Weighted cluster bounds for the Hubbard model on a two-dimensional net with 12-rings and four sites per cell at n = 1/2

Spin-½ electrons move on an infinite two-dimensional lattice with sites A, B, C and D in each cell. Each cell's bonds, with the far end's cell offset in brackets, are of four types:
  α: A–C
  β: B–D
  γ: C–D, B–C(1,1)
  δ: A–A(0,1)
Coordination numbers are 3 for A and C, and 2 for B and D.

  H = −Σ_bonds t T_ij + Σ_sites U d_i,

with T_ij = Σ_σ (c†_iσ c_jσ + h.c.), n_i = n_i↑ + n_i↓ and d_i = n_i↑ n_i↓. Here t = 1 and U = 16. There are n = 1/2 electrons per site, or 2 per cell, and e is the ground-state energy per site. How well do clusters of 2 to 8 sites, and stars, bound e from below?

Bounds are rounded outwards (lower ones down, upper ones up), and levels are rounded down unless marked “about”. Unless stated otherwise, gaps and percentages come from the printed numbers.

Single bonds. Sharing each site's terms equally among its bonds writes H as a sum of two-site operators h.
  α, 1 per cell (1 = A, 2 = C): h = −T_12 + (16/3)(d_1 + d_2). With N = 0 to 4 electrons the lowest levels are 0, −1, −2/3, 13/3 and 32/3.
  β, 1 per cell (1 = B, 2 = D): h = −T_12 + 8(d_1 + d_2). The levels are 0, −1, 4 − 2√5 ≥ −0.4722, 7 and 16.
  γ, 2 per cell (1 = C, 2 = D): h = −T_12 + (16/3) d_1 + 8 d_2. The levels are 0, −1, −0.5720, 5 and 40/3.
  δ, 1 per cell (1 = A, 2 = A): the same h as α.
The minima add, so e ≥ [−1 − 1 + 2 × (−1) − 1]/4 = −1.2500.

Stars. Give each site its own terms and half of each of its bonds. Its neighbours then enter through a single orbital 2, with hopping ½√(Σt²).
  A: Σt² = 3 × 1², so h = −√0.75 T_12 + 16 d_1, with lowest levels 0, −0.5√3 ≥ −0.8661, −1.2690, 8 − 0.5√259 ≥ −0.0468 and 16 for N = 0 to 4.
  B and D: Σt² = 2 × 1², so h = −√0.5 T_12 + 16 d_1, with lowest levels 0, −0.5√2 ≥ −0.7072, −1.0298, 8 − 0.5√258 ≥ −0.0312 and 16 for N = 0 to 4.
  C: Σt² = 3 × 1², so h = −√0.75 T_12 + 16 d_1, with lowest levels 0, −0.5√3 ≥ −0.8661, −1.2690, 8 − 0.5√259 ≥ −0.0468 and 16 for N = 0 to 4.
So e ≥ [−1.2690 + 2 × (−1.0298) − 1.2690]/4 = −1.1494.

Upper bounds come from trial states. Uncorrelated sites, filled at random so as to minimize just the on-site terms, have energy 0. A Hartree–Fock state (local spins up to 0.25, a net spin of 0.25 per site) gives e ≤ −0.6976. Separate strips holding 14/15 of the bonds, in matrix-product states of bond dimension 120, give e ≤ −0.7139. A gap is the distance from a lower bound to −0.7139, relative to the energy 0.7139 gained over the uncorrelated sites.

Anderson's clusters. Averaging a ground state over the lattice's symmetries keeps its energy and gives equivalent terms equal means. The equivalent sites are B ~ D. So if a cluster operator h has the same total coefficient, for each type of term, as one cell of H − μ Σ n_i, then 4e − 2μ = ⟨h⟩, which is at least the lowest level λ of h over all sectors of particle number and Sᶻ. Each bound has its own best μ, and a cluster's means refer to a mixture of the lowest states of h with the right density. Several clusters (I, II, …) may share h, and then their λ add. In equal sharing, each of them counts once for every symmetric copy that it has per cell. The table gives the lower bound on e when each total is shared equally, and when the shares are optimized. Sites are named by position, so B10 is site B of cell (1,0).
row | sites | shape | bonds | largest sector | equal weights | optimized | gap | seconds
(a) | A00 C00 D00; A00 C00 A01; B00 C00 D00 | path; path; path | 1α 1γ; 1α 1δ; 1β 1γ | 9 | −1.0165 | −0.9846 | 38% | 0.1
(b) | B00 C00 D00; A00 C00 A01; B00 C11 D11 | path; path; path | 1β 1γ; 1α 1δ; 2γ | 9 | −1.0025 | −0.9767 | 37% | 0.1
(c) | A00 B00 C00 D00; A00 A01 C01 A02; B00 A11 C11 D11 | path; star; star | 1α 1β 1γ; 1α 2δ; 1α 2γ | 36 | −1.0086 | −0.9544 | 34% | 0.2
(d) | A00 B00 C00 D00 A01; B00 A10 A11 C11 D11; A00 A01 C01 D01 A02 | path; tree; tree | 1α 1β 1γ 1δ; 1α 2γ 1δ; 1α 1γ 2δ | 100 | −0.9429 | −0.9093 | 27% | 0.5
(e) | A00 B00 C00 D00 A01; B00 D00 A11 C11 D11; A00 A01 C01 D01 A02 | path; tree; tree | 1α 1β 1γ 1δ; 1α 1β 2γ; 1α 1γ 2δ | 100 | −0.9331 | −0.8887 | 24% | 0.6
(f) | B00 D00 A10 A11 C11 D11; B00 A10 A11 C11 D11 A12 | tree; tree | 1α 1β 2γ 1δ; 1α 2γ 2δ | 400 | −0.9186 | −0.8725 | 22% | 0.8
(g) | B00 D00 A10 A11 C11 D11 A12 | tree | 1α 1β 2γ 2δ | 1225 | −0.8793 | −0.8508 | 19% | 0.7
(h) | B00 D00 A10 A11 B11 C11 D11 A12 | tree | 1α 2β 2γ 2δ | 4900 | −0.8538 | −0.8341 | 17% | 3
With equal weights (c) loses to some smaller cluster. Optimized, (g) with 7 sites beats every equal-weight row.

Number the sites as listed, from 1. Row (a) has bonds α 12, γ 23 in I, α 12, δ 13 in II and β 13, γ 23 in III. Its optimized weights, at μ = −0.66, round to
  h on I = −0.37 T_12 − 0.54 T_23 + 2.11 d_1 + 3.8 d_3 + 5.4 d_2 + 0.07 n_1 + 0.21 n_3 + 0.18 n_2.
  h on II = −0.63 T_12 − T_13 + 9.21 d_1 + 4.68 d_3 + 4.05 d_2 + 0.32 n_1 + 0.27 n_3 + 0.21 n_2.
  h on III = −T_13 − 1.46 T_23 + 8.31 d_1 + 19.89 d_3 + 6.55 d_2 + 0.25 n_1 + 0.86 n_3 + 0.27 n_2.
With 0, 1, 2, … electrons the lowest levels are about 0.00, −0.486, −0.489, 0.14, 2.35, 6.45, 12.23 on I; 0.00, −0.896, −0.898, 0.11, 4.31, 9.73, 19.54 on II; 0.00, −1.233, −1.234, 0.43, 7.59, 16.53, 37.51 on III. The proved minima give e ≥ [−0.4893 − 0.8980 − 1.2340 − 0.66 × 2]/4 ≥ −0.9854. A separate certificate, not shown, has less rounded coefficients, and its own minima over all particle numbers give −0.9846.

Row (b) has bonds β 13, γ 23 in I, α 12, δ 13 in II and γ 12 23 in III. Its optimized weights, at μ = −0.66, round to
  h on I = −T_13 − T_23 + 7.1 d_1 + 16.43 d_3 + 4.94 d_2 + 0.31 n_1 + 0.73 n_3 + 0.14 n_2.
  h on II = −T_12 − T_13 + 11.07 d_1 + 4.93 d_3 + 5.79 d_2 + 0.35 n_1 + 0.31 n_3 + 0.35 n_2.
  h on III = −(T_12 + T_23)/2 + 8.47(d_1 + d_3)/2 + 5.27 d_2 + 0.28(n_1 + n_3)/2 + 0.17 n_2.
The levels are about 0.00, −0.963, −0.962, 0.48, 5.73, 13.49, 30.83 on I; 0.00, −1.074, −1.071, 0.23, 5.45, 12.06, 23.81 on II; 0.00, −0.552, −0.552, 0.14, 4.23, 8.85, 14.64 on III. The proved minima give e ≥ [−0.9627 − 1.0744 − 0.5523 − 0.66 × 2]/4 ≥ −0.9774. A separate certificate with less rounded coefficients gives −0.9767.

Row (h) has bonds α 46, β 12 57, γ 16 67, δ 34 48. In its certificate, at μ = −0.14, h is the sum over rows of the coefficient times the average of the operators.
operators | equal share | mean at equal shares (uncertified) | optimized coefficient, rounded
d_i on A, total 16:
  d_3, d_8 | 2/3 | 0.002 | 5.29
  d_4 | 1/3 | 0.02 | 10.71
d_i on B and D, total 32:
  d_1, d_7 | 1/2 | 0.003 | 27.8
  d_2, d_5 | 1/2 | 0.0001 | 4.2
n_i on A, total 0.14:
  n_3, n_8 | 2/3 | 0.49 | −0.01
  n_4 | 1/3 | 0.62 | 0.15
n_i on B and D, total 0.28:
  n_1, n_7 | 1/2 | 0.52 | 0.29
  n_2, n_5 | 1/2 | 0.41 | −0.01
The terms that leave no choice add −T_46 − (T_12 + T_57)/2 − 2(T_16 + T_67)/2 − (T_34 + T_48)/2 + 16 d_6 + 0.14 n_6.
The levels are about 0.00, −1.69, −2.52, −2.87, −3.056, −3.058, −2.78, −2.25, −0.83, 1.39, 3.79, 6.36, 9.37, 20.24, 33.72, 48.13, 65.12. The proved minimum gives e ≥ [−3.0577 − 0.14 × 2]/4 ≥ −0.8345. A separate certificate with less rounded coefficients gives −0.8341. Equal weights let ⟨n_4⟩ exceed ⟨n_3⟩ by 0.13, and the optimum brings both to about 0.53.

Reweighting (h) gains 0.0197, or 14% of its gap at equal weights. By the unrounded bounds of separate runs, reweighting only d_i gives 89% of that gain and only n_i gives 28%.

The gap 0.1202 of (h) splits among the terms of H by the difference of their uncertified means:
term | coefficient per site | mean in the bound | in the best trial state | part of the gap
T_ij on α bonds | −0.25 | 0.66070 | 0.69130 | −0.0077
T_ij on β bonds | −0.25 | 0.76584 | 0.76914 | −0.0008
T_ij on γ bonds | −0.5 | 0.65815 | 0.56737 | 0.0454
T_ij on δ bonds | −0.25 | 0.80691 | 0.41441 | 0.0981
d_i on A | 4 | 0.00645 | 0.00254 | −0.0156
d_i on B and D | 8 | 0.00121 | 0.00164 | 0.0034
d_i on C | 4 | 0.00449 | 0.00377 | −0.0029
These approximate parts add up to 0.1199.

Result: −0.8341 ≤ e ≤ −0.7139, a gap of 17%. The lower bound comes from the separate certificate for row (h). The best mean-field energy found, −0.6976, is too high by 0.0163 to 0.1365.